Two qubits with YY coupling, and one mode with transverse coupling

With Pauli matrices X, Y, Z and an untruncated oscillator a, in units of a's quantum,
H = Z₁ + 2Z₂ − 0.5Y₁Y₂ + a†a + 0.8(X₁ + X₂)(a + a†).
Bound the ground energy E from below, by sums of squares and by constraints on the ground state's moments.

Bounds are rounded outwards (lower ones down, upper ones up). Gaps and percentages come from the printed numbers, unless stated otherwise.

H is real and commutes with Z₁Z₂(−1)^(a†a). A Ritz state with up to 16 quanta gives E ≤ −3.67795826, which is S ≈ 0.637 below the uncoupled level at −3.041. Dropping the square A†A with A = 0.8(X₁ + X₂) + a leaves −1.28 + Z₁ + 2Z₂ − 1.28X₁X₂ − 0.5Y₁Y₂, so E ≥ −4.3798, a gap of 1.1 S.

Any other squares A†A may be dropped too, if what remains acts on the qubits alone. Letting A combine a, a† and qubit operators of the same symmetry gives −3.7702, closing 87% of that gap. Further terms in A, the best pair first, with the runners-up in brackets:
X₁X₂a and X₁X₂a†: −3.6931, 98% closed (in their place, the pair with Z₁a would reach about −3.7190 and that with Z₁Z₂a −3.7296).
Z₂a and Z₂a†: −3.6860, 99% closed (in their place, the pair with iX₁Y₂a would reach about −3.6860 and that with Z₁a −3.6864).
Z₁Z₂a and Z₁Z₂a†: −3.6805, 99.6% closed (in their place, the pair with iY₁X₂a would reach about −3.6814 and that with Z₁a −3.6815).

Pruned and rounded, such a certificate is H = R + Σ Qᵢⱼvᵢ†vⱼ, with Q positive semidefinite and given by its lower triangle:
v = (X₁, X₂, iY₂, X₁Z₂, iY₁Z₂, iZ₁Y₂, a, a†, X₁X₂a, X₁X₂a†),
Q = [0.788; 0.584, 0.788; −0.38, −0.491, 0.6; 0.491, 0.38, −0.174, 0.6; −0.034, −0.092, −0.103, −0.259, 0.241; −0.092, −0.034, 0.259, 0.103, −0.202, 0.241; 0.45, 0.294, −0.213, 0.126, 0.104, −0.126, 0.343; −0.05, 0.106, −0.213, −0.126, 0.104, −0.126, 0, 0.157; 0.294, 0.45, −0.126, 0.213, −0.126, 0.104, 0.142, 0, 0.343; 0.106, −0.05, 0.126, 0.213, −0.126, 0.104, 0, −0.142, 0, 0.157].
Expanding reproduces H's terms with oscillators, here up to adjoints:
X₁a: 0.45 − 0.05 + 0.45 − 0.05 = 0.8
X₂a: 0.294 + 0.106 + 0.294 + 0.106 = 0.8
a†a: 0.343 + 0.157 + 0.343 + 0.157 = 1
iY₂a: 0.213 − 0.213 + 0.213 − 0.213 = 0
X₁Z₂a: 0.126 − 0.126 + 0.126 − 0.126 = 0
iY₁Z₂a: −0.104 + 0.104 − 0.104 + 0.104 = 0
iZ₁Y₂a: 0.126 − 0.126 + 0.126 − 0.126 = 0
X₁X₂a†a: 2·0.142 − 2·0.142 = 0
What remains is R = −3.572 − 0.036(Z₁ − Z₂) − 0.132(X₁X₂ + Y₁Y₂) − 0.136Z₁Z₂, whose lowest eigenvalue gives E ≥ −3.71. This short version closes 95% of the first gap.

Allowing every A that is linear in the oscillator is the same as minimizing ⟨H⟩ over moments of degree 2 with all ⟨A†A⟩ ≥ 0, and gives −3.6800. An eigenstate also has ⟨[H, O]⟩ = 0, which that optimum violates. Of the most violated cases, these four gain most, with shares from unrounded bounds:
[H, X₂a] = −0.8 − 0.8X₁X₂ − X₂a + 4iY₂a + iY₁Z₂a has the mean −0.0080. Imposed alone, it closes under 1% of what is left.
[H, X₁a] = −0.8 − 0.8X₁X₂ − X₁a + 2iY₁a + iZ₁Y₂a has the mean 0.0053. Imposed alone, it closes under 1% of what is left.
[H, Z₁X₂a] = −0.8Z₁ − 0.8iY₁X₂ − Z₁X₂a + 4iZ₁Y₂a − 1.6i(Y₁X₂a² + Y₁X₂a†a) has the mean −0.0096. Imposed alone, it closes under 1% of what is left.
[H, X₁X₂a²] = −1.6(X₁a + X₂a) − 2X₁X₂a² + 4iX₁Y₂a² + 2iY₁X₂a² has the mean −0.026. Imposed alone, it closes under 1% of what is left.
A ground state has ⟨O†[H, O]⟩ ≥ 0 as well, since O cannot lower its energy. One case limits the fourth moment:
O = a²: ⟨1.6(X₁a†²a + X₂a†²a) + 2a†²a²⟩ ≤ 0.

In the table O runs over the products whose commutator fits the degree, and ⟨Oᵢ†[H, Oⱼ]⟩ is a positive matrix.
constraints | moments | lower bound | gap/S | time
degree 2: squares | 27 | −3.6800 | 0.0032 | 10 ms
and [H, O] | 27 | −3.67878 | 0.0013 | 10 ms
and O†[H, O] | 27 | −3.67834 | 6.0e-4 | 20 ms
degree 4: squares alone | 65 | −3.6800 | 0.0032 | 20 ms
and O†[H, O] for O = a² | 65 | −3.6799 | 0.0030 | 30 ms
and [H, O] | 65 | −3.67823 | 4.3e-4 | 30 ms
and O†[H, O] | 65 | −3.67795828* | 3.1e-8 | 0.1 s
*Proved, but the solver was too inaccurate to tell whether these constraints give more.
Squares of degree 4 alone gain nothing, as their quartic terms cannot cancel. The solver's residuals are bounded with the ground state's ‖aᵏψ‖ ≤ 1.6ᵏ, which follows from taking those powers for O. Maximizing ⟨H⟩ under the last row's constraints gives E ≤ −3.6779582 with no trial state.

With ⟨H⟩ held below the Ritz bound, the sixth row encloses these moments of the equal mixture of ground states:
moment | first row's optimum (uncertified) | proved
⟨Z₁⟩ | −0.583 | [−0.593, −0.586]
⟨Z₂⟩ | −0.772 | [−0.777, −0.773]
⟨Y₁Y₂⟩ | 0.095 | [0.1003, 0.1005]
⟨X₁a⟩ | −0.918 | [−0.899, −0.888]
⟨X₂a⟩ | −0.734 | [−0.721, −0.712]
⟨a²⟩ | 1.321 | [1.28, 1.30]
⟨a†a⟩ | 1.137 | [1.07, 1.10]